Is there a gap in a weighted Fredkin chain?

Each site of an infinite chain has the states |u⟩, |d⟩, and H = Σhᵢ, where hᵢ acts on 3 consecutive sites as P₁ + P₂ + P₃, with orthogonal projectors on
P₁: |udu⟩ − |uud⟩
P₂: |dud⟩ − 2|udd⟩
P₃: |uuu⟩
Bound Δ, the infimum of the positive spectrum over all finite defects and domain walls between zero-energy states.

All bounds are rounded outwards (lower ones down, upper ones up). The percentage width comes from the printed bounds, as does the percentage after “at least”, which is rounded down.

The moves conserve the count N(d). Up to period 3, the repeating pattern on which no term acts is d.

Upper bounds. H maps a finite defect in such patterns only to other shapes and positions of it, and any positive level among these is at least Δ (z is the Bloch phase per step, tried at ±1). A search of hundreds of defects for low levels gave this example:
- …ddd u ddd… only hops, in steps of 1. On it 5H = 5 − 2z − 2z⁻¹. At z = 1 this is 1/5.

On 4 sites, h₁+h₂ splits the strings on which it acts into connected classes:
uuuu: 2
uuud uudu uduu: [[3,−1,0], [−1,2,−1], [0,−1,1]]/2, characteristic polynomial (x − 1)(4x² − 8x + 1), eigenvalues (2 − √3)/2, 1, (2 + √3)/2
uudd udud: [[13,−9], [−9,7]]/10, characteristic polynomial 10x² − 20x + 1, eigenvalues (10 − 3√10)/10, (10 + 3√10)/10
uddu duud dudu: [[8,0,−4], [0,5,−5], [−4,−5,7]]/10, characteristic polynomial x(10x² − 20x + 9), eigenvalues 0, (10 − √10)/10, (10 + √10)/10
uddd dudd ddud: [[4,−2,0], [−2,5,−2], [0,−2,1]]/5, eigenvalues 0, 3/5, 7/5
duuu: 1

On 5 sites, h₁+h₂+h₃ has these lowest classes:
uuudd uudud uuddu uduud ududu: [[23,−9,0,0,0], [−9,12,0,−5,0], [0,0,13,0,−9], [0,−5,0,10,−5], [0,0,−9,−5,12]]/10, characteristic polynomial 400x⁵ − 2800x⁴ + 6780x³ − 6620x² + 2285x − 159, eigenvalues 0.0918, 0.526, 1.29, 2.25, …
uuddd ududd uddud duudd dudud: [[13,−9,0,0,0], [−9,15,−4,0,0], [0,−4,10,0,−4], [0,0,0,13,−9], [0,0,−4,−9,9]]/10, characteristic polynomial 1250x⁵ − 7500x⁴ + 15425x³ − 12450x² + 3308x − 123, eigenvalues 0.0441, 0.416, 1.09, 2.07, …
udduu duuud duudu duduu: [[8,0,0,−4], [0,15,−5,0], [0,−5,10,−5], [−4,0,−5,7]]/10, characteristic polynomial 20x⁴ − 80x³ + 103x² − 46x + 4, eigenvalues 0.113, 0.748, 1.25, 1.89
udddu duddu dduud ddudu: [[8,−4,0,0], [−4,10,0,−4], [0,0,5,−5], [0,−4,−5,7]]/10, characteristic polynomial x(x − 1)(50x² − 100x + 37), eigenvalues 0, (10 − √26)/10, 1, (10 + √26)/10
udddd duddd ddudd dddud: [[4,−2,0,0], [−2,5,−2,0], [0,−2,5,−2], [0,0,−2,1]]/5, characteristic polynomial x(x − 1)(25x² − 50x + 17), eigenvalues 0, (5 − 2√2)/5, 1, (5 + 2√2)/5

A short certificate, checked exactly, is M = 0.21{h₁,h₂} + 0.28{h₂,h₃} + 0.37{h₃,h₄} + 0.14{h₄,h₅} + 0.4{h₁,h₃} + 0.45{h₂,h₄} + 0.15{h₃,h₅} + 0.6{h₁,h₄} + 0.4{h₂,h₅} + {h₁,h₅} + ΣᵢΣ_P aᵢ(P) Pᵢ ≥ 0, where h = ΣP:
projector | a₁, a₂, a₃, a₄, a₅ | 1 − Σa
P₁ | −0.02, 0.13, 0.4, 0.3, 0.09 | 0.1
P₂ | 0.05, 0.28, 0.25, 0.23, 0.09 | 0.1
P₃ | 0, 0.25, 0.45, 0.15, 0.05 | 0.1
The anticommutators have total weight 1 at each distance up to 4, as in H², and farther terms commute and have products ≥ 0. So the translates of M add up to at most H² − 0.1H, and Δ ≥ 0.1.

Lower bounds. Let εₘ be the least nonzero level of m consecutive terms with open ends. Terms more than 2 apart commute, so their products are ≥ 0, and ‖h‖ ≤ 1. Squaring the block and adding its translates, as Knabe did, then gives Δ ≥ (mεₘ − 2²)/(m − 2), which no length below makes positive. More flexibly, a semidefinite program makes Σᵢⱼhᵢhⱼ/(m − |i − j|) − γΣhᵢ/m + Y⊗1 − 1⊗Y ≥ 0 on the block, where Y acts on the excited states of m − 1 terms, within each class of strings that they connect. Over all translates Y cancels and only distant products are missing, so H² ≥ γH and Δ ≥ γ.
m | largest matrix | εₘ ≥ | in the class of | unknowns in Y | γ | seconds
3 | 5 | 0.0441 | uuddd | 17 | fails (≈ −0.18) | 0.02
4 | 9 | 0.0420 | uudddd | 65 | 0.156 | 0.05
5 | 14 | 0.0415 | uuddddd | 219 | 0.199999 | 0.08
6 | 28 | 0.0413 | uudddddd | – | not run | 0.02
7 | 48 | 0.0413 | uuddddddd | – | not run | 0.03
8 | 90 | 0.0412 | uudddddddd | – | not run | 0.05
9 | 165 | 0.0412 | uuddddddddd | – | not run | 0.1

What mattered at m = 5. Each version of that inequality is limited by a worst block state (uncertified), whose products at distance 0, 1, … add up to about the best γ, in units of its energy. With Y = 0 it has <1, 3, 52, 42, 3% of its energy on successive terms, whereas Y forces equal shares.
version | % of its energy in the leading parts of h | products by distance | γ
Y = 0 | P₁: 59, P₂: 21, P₃: 20 | 1.000, −1.003, −0.202, 0.004, 0.0001 | none
no products beyond distance 2 | P₁: 62, P₂: 32, P₃: 6 | 1.0000, −0.8657, −0.1322 | 0.00210
full | P₂: 100 | 1.000, −0.800, ≈0, ≈0, ≈0 | 0.199999

So 0.199999 ≤ Δ ≤ 1/5, a width of under 0.001% of the upper bound. The level ε₉ ≤ 0.0413, with ≈0, ≈0, ≈0, ≈0, <1, 1, 5, 51, 43% of its energy on successive terms, lies at least 79% below Δ: the ends put it inside the bulk gap.